Is there a gap in a qubit chain with the moves 001 ↔ 010 and 011 ↔ 110?

Each site of an infinite chain has the states |0⟩, |1⟩, and H = Σhᵢ, where hᵢ acts on 3 consecutive sites as 2P₁ + 2P₂ + P₃, with orthogonal projectors on
P₁: 3|001⟩ − |010⟩
P₂: |011⟩ − 3|110⟩
P₃: the span of |100⟩, |101⟩, |111⟩
Bound Δ, the infimum of the positive spectrum over all finite defects and domain walls between zero-energy states.

All bounds are rounded outwards (lower ones down, upper ones up). The percentage width comes from the printed bounds, as does the percentage after “at least”, which is rounded down.

The moves conserve the count N(1). Up to period 3, the repeating pattern on which no term acts is 0.

Upper bounds. H maps a finite defect in such patterns only to other shapes and positions of it, and any positive level among these is at least Δ (z is the Bloch phase per step, tried at ±1). A search of hundreds of defects for low levels gave this example:
- …000 1 000… only hops, in steps of 1. On it 5H = 15 − 3z − 3z⁻¹. At z = 1 this is 9/5.

On 4 sites, h₁+h₂ splits the strings on which it acts into connected classes:
0001 0010 0100: [[9,−3,0], [−3,10,−3], [0,−3,6]]/5, characteristic polynomial 25x³ − 125x² + 186x − 81, eigenvalues 0.783, 1.55, 2.66
0011 0101 0110 1100: [[10,−3,−3,0], [−3,6,0,0], [−3,0,10,−3], [0,0,−3,14]]/5, characteristic polynomial 25x⁴ − 200x³ + 557x² − 628x + 237, eigenvalues 0.785, 1.51, 2.49, 3.21
0111 1101 (and 2 more with this spectrum): [[6,−3], [−3,14]]/5, eigenvalues 1, 3
1000: 1
1111: 2

On 5 sites, h₁+h₂+h₃ has these lowest classes:
00001 00010 00100 01000: [[9,−3,0,0], [−3,10,−3,0], [0,−3,15,−3], [0,0,−3,6]]/5, characteristic polynomial 25x⁴ − 200x³ + 552x² − 621x + 243, eigenvalues 0.954, 1.27, 2.32, 3.45
00011 00101 00110 01001 01010 01100 11000: [[10,−3,−3,0,0,0,0], [−3,15,0,−3,0,0,0], [−3,0,19,0,−3,−3,0], [0,−3,0,15,−3,0,0], [0,0,−3,−3,7,0,0], [0,0,−3,0,0,15,−3], [0,0,0,0,0,−3,14]]/5, eigenvalues 1.00, 1.63, 2.21, 2.65, …
00111 01011 01101 01110 11001 11010: [[15,−3,−3,0,0,0], [−3,7,0,−3,0,0], [−3,0,15,0,−3,0], [0,−3,0,15,0,−3], [0,0,−3,0,23,−3], [0,0,0,−3,−3,15]]/5, eigenvalues 1, 12/5 (×2), 18/5 (×2), 5
01111 11011 11110: [[11,−3,0], [−3,15,−3], [0,−3,19]]/5, characteristic polynomial (x − 3)(25x² − 150x + 191), eigenvalues (15 − √34)/5, 3, (15 + √34)/5
10000: 1
10001 10010 10100: [[14,−3,0], [−3,15,−3], [0,−3,11]]/5, characteristic polynomial 25x³ − 200x² + 511x − 417, eigenvalues 1.78, 2.55, 3.66
10011 10101 10110 11100: [[15,−3,−3,0], [−3,11,0,0], [−3,0,15,−3], [0,0,−3,19]]/5, characteristic polynomial 25x⁴ − 300x³ + 1307x² − 2442x + 1647, eigenvalues 1.79, 2.51, 3.49, 4.21

A short certificate, checked exactly, is M = 0.45{h₁,h₂} + 0.55{h₂,h₃} + {h₁,h₃} + ΣᵢΣ_P aᵢ(P) g(P) Pᵢ ≥ 0, where h = Σg(P) P:
projector | g | a₁, a₂, a₃ | g − Σa
P₁ | 2 | −0.8, 0.78, 0.27 | 1.75
P₂ | 2 | −0.5, 0.4, 0.35 | 1.75
P₃ | 1 | 0.01, 0.2, −0.96 | 1.75
The anticommutators have total weight 1 at each distance up to 2, as in H², and farther terms commute and have products ≥ 0. So the translates of M add up to at most H² − 1.75H, and Δ ≥ 1.75.

Lower bounds. Let εₘ be the least nonzero level of m consecutive terms with open ends. Terms more than 2 apart commute, so their products are ≥ 0, and ‖h‖ ≤ 2. Squaring the block and adding its translates, as Knabe did, then gives Δ ≥ (mεₘ − 2² × 2)/(m − 2). Gosset and Mozgunov's weights j(m + 1 − j) on the terms give (275/252)(ε₉ − 246/275) at m = 9. More flexibly, a semidefinite program makes Σᵢⱼhᵢhⱼ/(m − |i − j|) − γΣhᵢ/m + Y⊗1 − 1⊗Y ≥ 0 on the block, where Y acts on the excited states of m − 1 terms, within each class of strings that they connect. Over all translates Y cancels and only distant products are missing, so H² ≥ γH and Δ ≥ γ.
m | largest matrix | εₘ ≥ | in the class of | Knabe | Gosset–Mozgunov | unknowns in Y | γ | seconds
3 | 7 | 0.9542 | 00001 | none | none | 27 | 1.79999 | 0.06
4 | 13 | 0.9934 | 000001 | none | none | – | not run | 0.01
5 | 24 | 0.9992 | 0000001 | none | none | – | not run | 0.02
6 | 46 | 0.9999 | 00000001 | none | none | – | not run | 0.03
7 | 86 | 0.9999 | 000000001 | none | none | – | not run | 0.05
8 | 166 | 0.9999 | 0000000001 | none | none | – | not run | 0.1
9 | 314 | 0.9999 | 00000000001 | 0.142 | 0.114 | – | not run | 0.3

What mattered at m = 3. Each version of that inequality is limited by a worst block state (uncertified), whose products at distance 0, 1, … add up to about the best γ, in units of its energy. With Y = 0 it has 2, 91, 7% of its energy on successive terms, whereas Y forces equal shares.
version | % of its energy in the leading parts of h | products by distance | γ
Y = 0 | P₃: 92, P₂: 6, P₁: 2 | 1.079, 0.143, −0.362 | 0.859
full | P₃: 56, P₁: 44 | 1.444, −0.978, 1.333 | 1.79999

So 1.79999 ≤ Δ ≤ 9/5, a width of under 0.001% of the upper bound. The level ε₉ ≤ 1.0000, with ≈0, 89, 10, 1, <1, ≈0, ≈0, ≈0, ≈0% of its energy on successive terms, lies at least 44% below Δ: the ends put it inside the bulk gap.